Two-dimensional He: finding a lower bound with a short, complete proof

Electrons 1 and 2 move in the xy plane around a fixed nucleus of charge 2. Their distances from it are a and b, and from each other u, and ∇ acts on the coordinates of both. E is the ground-state energy. In atomic units
  H = −∇²/2 + V, with V = −2/a − 2/b + 1/u.
A large variational calculation gives E ≈ −11.8998 (computed), and the continuum starts at −8. The task is to prove a lower bound without a basis set.

The configurations are |a − b| ≤ u ≤ a + b. The cosines of the triangle's angles at 1, 2 and the nucleus are c₁ = (a² + u² − b²)/(2au), c₂ = (b² + u² − a²)/(2bu) and c = (a² + b² − u²)/(2ab). The lowest state is unique and has no nodes, so it is a function of a, b and u that is symmetric in a and b. With Δ = ∇²,
  |∇a|² = 1, |∇b|² = 1, |∇u|² = 2, ∇a·∇b = 0, ∇a·∇u = c₁, ∇b·∇u = c₂, Δa = 1/a, Δb = 1/b, Δu = 2/u.

The local energy of φ = exp(−S) is
  W = Hφ/φ = V + ΔS/2 − |∇S|²/2.
For any state ψ of this form, integration by parts gives ⟨ψ|H − W|ψ⟩ = ∫|∇ψ − ψ∇φ/φ|²/2 ≥ 0, so E ≥ inf W (Barta's inequality). Here S must be finite inside the region. It may have cusps, but no kink across a surface, which would add a delta function to W. To be checked by hand, the proof must be short, so allow at most 60 terms in the numerator of W minus a constant, as one fraction in a, b and u. Limits are for ε → 0⁺. Proved bounds are rounded outwards.

A beam search adds simple terms to S one at a time, within that limit, with constants sized from the variational calculation. At each step it keeps up to three forms of S, judged by their gap to the computed E and the length of the numerator, and in all it tries about 60. The steps below retrace the winning form, and show in hindsight that all but the last fall short of the final bound. Each new term is compared with others that are picked afterwards, from those that do clearly worse, or from the best few of those that are too long for the search.

Start with S = α(a + b), for which
  W = (α − 4)/(2a) + (α − 4)/(2b) + 1/u − α².
A search over simple configurations finds a few that bound inf W from above.
  At a = 1/ε + ε, b = ε, u = 1/ε (electron 2 at the nucleus, electron 1 far away, in line on the same side of the nucleus), εW tends to C₁ = α/2 − 2, which must not be negative.
  At a = 2/ε, b = 1/ε, u = 1/ε (both far away, in line on the same side of the nucleus), W tends to W₁ = −α².
So inf W ≤ W₁ + 14C₁ = −α² + 7α − 28 = −63/4 − (2α − 7)²/4. Whatever the coefficients, that is at most −15.7.

Some candidates for a term βf, with all the coefficients optimized (computed):
  f | terms in the numerator | best β | inf W
  ln(0.2 + u) | 18 | no gain (meaning under about 1% of what is left to gain)
  ln(0.05 + (a − b)²) | 34 | no gain
  ab/(a + b) | 16 | 0.48 | −14.4
  ab/(0.3 + a + b)² | 70 | no gain
  a²/(1 + a + b + u) + b²/(1 + a + b + u) | 100 | no gain
Another candidate within the limit, ab/(a + b + u), does better at this step. But the winning form has f = ab/(a + b), for which Δf = a/(b(a + b)) + b/(a(a + b)) − 3a/(a + b)² − 3b/(a + b)² + 4ab/(a + b)³, so that S = α(a + b) + βab/(a + b).
The optimum has α ≈ 3.54 and β ≈ 0.478. To leave room to round the coefficients, aim for E ≥ −14.6. No short proof of that is found, so settle for E ≥ −15.

Round the coefficients to fractions one at a time, optimizing the rest again. Repeat with larger denominators, and keep the shortest proof found. With S = 18(a + b)/5 + 2ab/(5(a + b)),
  ∂S/∂a = 18/5 + 2b/(5(a + b)) − 2ab/(5(a + b)²) = 2(9a² + 18ab + 10b²)/(5(a + b)²)
  ∂S/∂b = 18/5 + 2a/(5(a + b)) − 2ab/(5(a + b)²) = 2(10a² + 18ab + 9b²)/(5(a + b)²)
  ∂S/∂u = 0
  ΔS = 2(2a² + 5ab + 5b²)(5a² + 5ab + 2b²)/(5ab(a + b)³)
Multiply W + 15 by D = 25abu(a + b)⁴, which is positive, one part at a time:
  D(V + 15) = 25a⁵b − 50a⁵u + 100a⁴b² − 250a⁴bu + 150a³b³ − 500a³b²u + 100a²b⁴ − 500a²b³u + 25ab⁵ − 250ab⁴u − 50b⁵u + 375a⁵bu + 1500a⁴b²u + 2250a³b³u + 1500a²b⁴u + 375ab⁵u
  DΔS/2 = 50a⁵u + 225a⁴bu + 445a³b²u + 445a²b³u + 225ab⁴u + 50b⁵u
  D|∇S|²/2 = 2abu(9a² + 18ab + 10b²)² + 2abu(10a² + 18ab + 9b²)²
    = 362a⁵bu + 1368a⁴b²u + 2016a³b³u + 1368a²b⁴u + 362ab⁵u
  N = D(W + 15) = 25a⁵b + 100a⁴b² − 25a⁴bu + 150a³b³ − 55a³b²u + 100a²b⁴ − 55a²b³u + 25ab⁵ − 25ab⁴u + 13a⁵bu + 132a⁴b²u + 234a³b³u + 132a²b⁴u + 13ab⁵u
Take out factors that can't be negative in any configuration:
  N = 5ab(5a³ + 11a²b + 11ab² + 5b³)(a + b − u) + 20a⁴b² + 40a³b³ + 20a²b⁴ + 13a⁵bu + 132a⁴b²u + 234a³b³u + 132a²b⁴u + 13ab⁵u
In the final forms, every term is a product of squares and of factors that are nonnegative in the allowed ranges, so W ≥ −15 everywhere, and E ≥ −15.